Weighted clusters for the transverse-field Ising ferromagnet on the triangle-decorated CdSO₄ net, J = (−1, −0.5, −1, −1), h = 1.5

Spins 1/2 with Pauli matrices X, Y, Z sit on the infinite CdSO₄ net with an extra site joined to both ends of every bond. Its 3D cell has six sites (A1, A2, B1, B2, C1, C2), and A1(1,0,0) is A1 shifted by (1,0,0) cells. Each cell's twelve bonds form four symmetry classes:
class 1, J₁ = −1: A1–A1(1,0,0), A2–A2(0,1,0) (original bonds, making chains)
class 2, J₂ = −0.5: A1–B1, A1–B1(−1,0,0), A2–B2, A2–B2(0,1,0) (making chains)
class 3, J₃ = −1: A1–A2, A1–A2(0,0,−1) (original bonds, making chains)
class 4, J₄ = −1: A1–C1, A1–C2, A2–C1, A2–C2(0,0,1) (making chains)
H = Σ J ZᵢZⱼ − h Σ Xᵢ counts each bond once, with h = 1.5. Bound the ground-state energy per site, e.

Bounds are rounded outwards (lower ones down, upper ones up). Gaps and percentages come from the printed numbers.

Let z₁, z₂, z₃, z₄ be the means of ⟨ZZ⟩ over each class and x(A), x(B), x(C) those of ⟨X⟩ over each letter's sites. Then e = −(1/3)z₁ − (1/3)z₂ − (1/3)z₃ − (2/3)z₄ − 0.5 x(A) − 0.5 x(B) − 0.5 x(C). A site's X term anticommutes with its half of its bonds, of norm 3.5 at an A site, 0.5 at a B site and 1 at a C site. Their squares add, so e ≥ −(1/3)√(1.5² + 3.5²) − (1/3)√(1.5² + 0.5²) − (1/3)√(1.5² + 1²) ≥ −2.3973.

Any state bounds e from above. These repeat a unit along the given cell vectors, perhaps with commuting or disjoint gates on top, so that interval arithmetic can evaluate them on the infinite lattice.
optimized unit | repeated by | e ≤
six unentangled spins | (1,0,0) (0,1,0) (0,0,1) | −2.1616
six spins with 12 commuting gates exp(−iθSᶻSᶻ), one a bond, in local axes | (1,0,0) (0,1,0) (0,0,1) | −2.1633
one 16-site and two 1-site clusters | (1,0,0) (0,1,0) (0,0,3) | −2.1628
one 16-site and two 1-site clusters joined by four 4-site gates | (1,0,0) (0,2,−1) (0,1,1) | −2.1632

For Anderson's cluster bound, spread one cell's total couplings, −2 for z₁, −2 for z₂, −2 for z₃, −4 for z₄, −3 for x(A), −3 for x(B) and −3 for x(C), over the matching terms in a cluster, to make an operator W. Averaged over its symmetry copies, ⟨W⟩ = 6e in the ground state, so e ≥ λ/6 for its lowest eigenvalue λ. The weights can be tuned, and other terms added with weights that cancel over equivalent places, since neither changes that average. These are five of 34 clusters tried with tuned weights, each the best trade-off of bound and simplicity in its size range, except II, picked as a weaker contrast:
I, A1 with six of its eight neighbours: A1, B1(−1,0,0), A1(−1,0,0), C1, C2, A2, A2(0,0,−1)
II, a triangle with four of its twelve neighbours: A1, A2, C1, B1(−1,0,0), A1(−1,0,0), B2, B2(0,1,0)
III, A1 with its eight neighbours: A1, B1, B1(−1,0,0), A1(1,0,0), A1(−1,0,0), C1, C2, A2, A2(0,0,−1)
IV, B1 with its two neighbours and eight further sites: B1, A1, A1(1,0,0), C1, C2, C1(1,0,0), C2(1,0,0), A2, A2(1,0,0), A2(0,0,−1), A2(1,0,−1)
V, a hexagon with eight of its 30 neighbours: A1, A2, A1(0,0,1), A1(1,0,1), A2(1,0,0), A1(1,0,0), C1, C1(1,0,0), C2(0,0,1), C2(1,0,1), B2, B2(1,0,0), B2(0,1,0), B2(1,1,0)

The table has certified lower bounds on e, with the number of free weights in brackets. The gap is from a row's best bound to the best trial state's energy, relative to that energy's magnitude, 2.1633.
cluster | sites | bonds by class | equal weights | tuned weights | added pair terms | added three-site terms | gap | seconds
I | 7 | 1+2+2+4 | −2.1858 | −2.1667 (4) | −2.1667 (8) | −2.1667 (12) | 0.16% | 0.3
II | 7 | 1+4+1+2 | −2.1905 | −2.1734 (6) | −2.1734 (18) | −2.1734 (52) | 0.47% | 0.5
III | 9 | 2+4+2+4 | −2.1895 | −2.1647 (4) | −2.1646 (8) | −2.1646 (12) | 0.060% | 0.4
IV | 11 | 1+2+4+8 | −2.2042 | −2.1646 (2) | −2.1644 (4) | −2.1644 (6) | 0.051% | 1
V | 14 | 2+4+4+8 | −2.1660 | −2.1656 (2) | −2.1656 (4) | not run | 0.11% | 18
On IV, tuned weights close 97% of the gap from −2.2042, added pair terms 0.49% and added three-site terms none.

Number the sites of I from 1 to 7. Each row's terms share its weight evenly.
for | terms | equal weight | mean in a ground state of that W | tuned weight
z₁ | 1–3 | −2 | 0.935 | −2
z₂ | 1–2 | −1 | 0.533 | −1.3
z₂ | 2–3 | −1 | 0.525 | −0.7
z₃ | 1–6, 1–7 | −2 | 0.885 | −2
z₄ | 1–4, 1–5 | −2 | 0.758 | −3.1
z₄ | 4–6, 5–7 | −2 | 0.722 | −0.9
x(A) | 1 | −0.75 | 0.168 | −1.8
x(A) | 3 | −0.75 | 0.327 | −0.6
x(A) | 6, 7 | −1.5 | 0.437 | −0.6
x(B) | 2 | −3 | 0.842 | −3
x(C) | 4, 5 | −3 | 0.635 | −3
Equal weights let x(A) be 0.168 on site 1 but 0.437 on the equivalent site 6. Tuning gives these two terms the weights −1.8 and −0.30, and both means become 0.271 in a mixture of the tuned W's lowest states. With these rounded weights, interval Cholesky factorization proves W ≥ −13.0006, so e ≥ −2.1668. The table's −2.1667 comes from a separate certificate, with the weights tuned to seven decimals.

The best lower bound is the table's entry for IV with added pair terms, whose certificate isn't printed. So −2.1644 ≤ e ≤ −2.1633. Quantum Monte Carlo on 1536 sites at temperature 1/10 gives an uncertified −2.1637 ± 0.0005.

Retuning cluster IV, without added terms, at other values of h gives these bounds, beside some of its uncertified means:
h | e ≥ | x(A) | x(B) | x(C)
0 | −1.6667 | 0.00 | 0.00 | 0.00
0.5 | −1.7327 | 0.07 | 0.45 | 0.24
1 | −1.9097 | 0.16 | 0.71 | 0.45
2 | −2.4771 | 0.38 | 0.91 | 0.74
2.5 | −2.8397 | 0.53 | 0.95 | 0.84
3.5 | −3.6918 | 0.81 | 0.98 | 0.95
Used as a trial state at another h, the original ground state has energy e + (−(1/3)x(A) − (1/3)x(B) − (1/3)x(C))(h − 1.5), which can't be below that row's bound. Since e ≤ −2.1633, h = 2 gives (1/3)x(A) + (1/3)x(B) + (1/3)x(C) ≤ (−2.4771 + 2.1633)/(−0.5) ≤ 0.628 and h = 1 gives (1/3)x(A) + (1/3)x(B) + (1/3)x(C) ≥ (−1.9097 + 2.1633)/0.5 ≥ 0.507.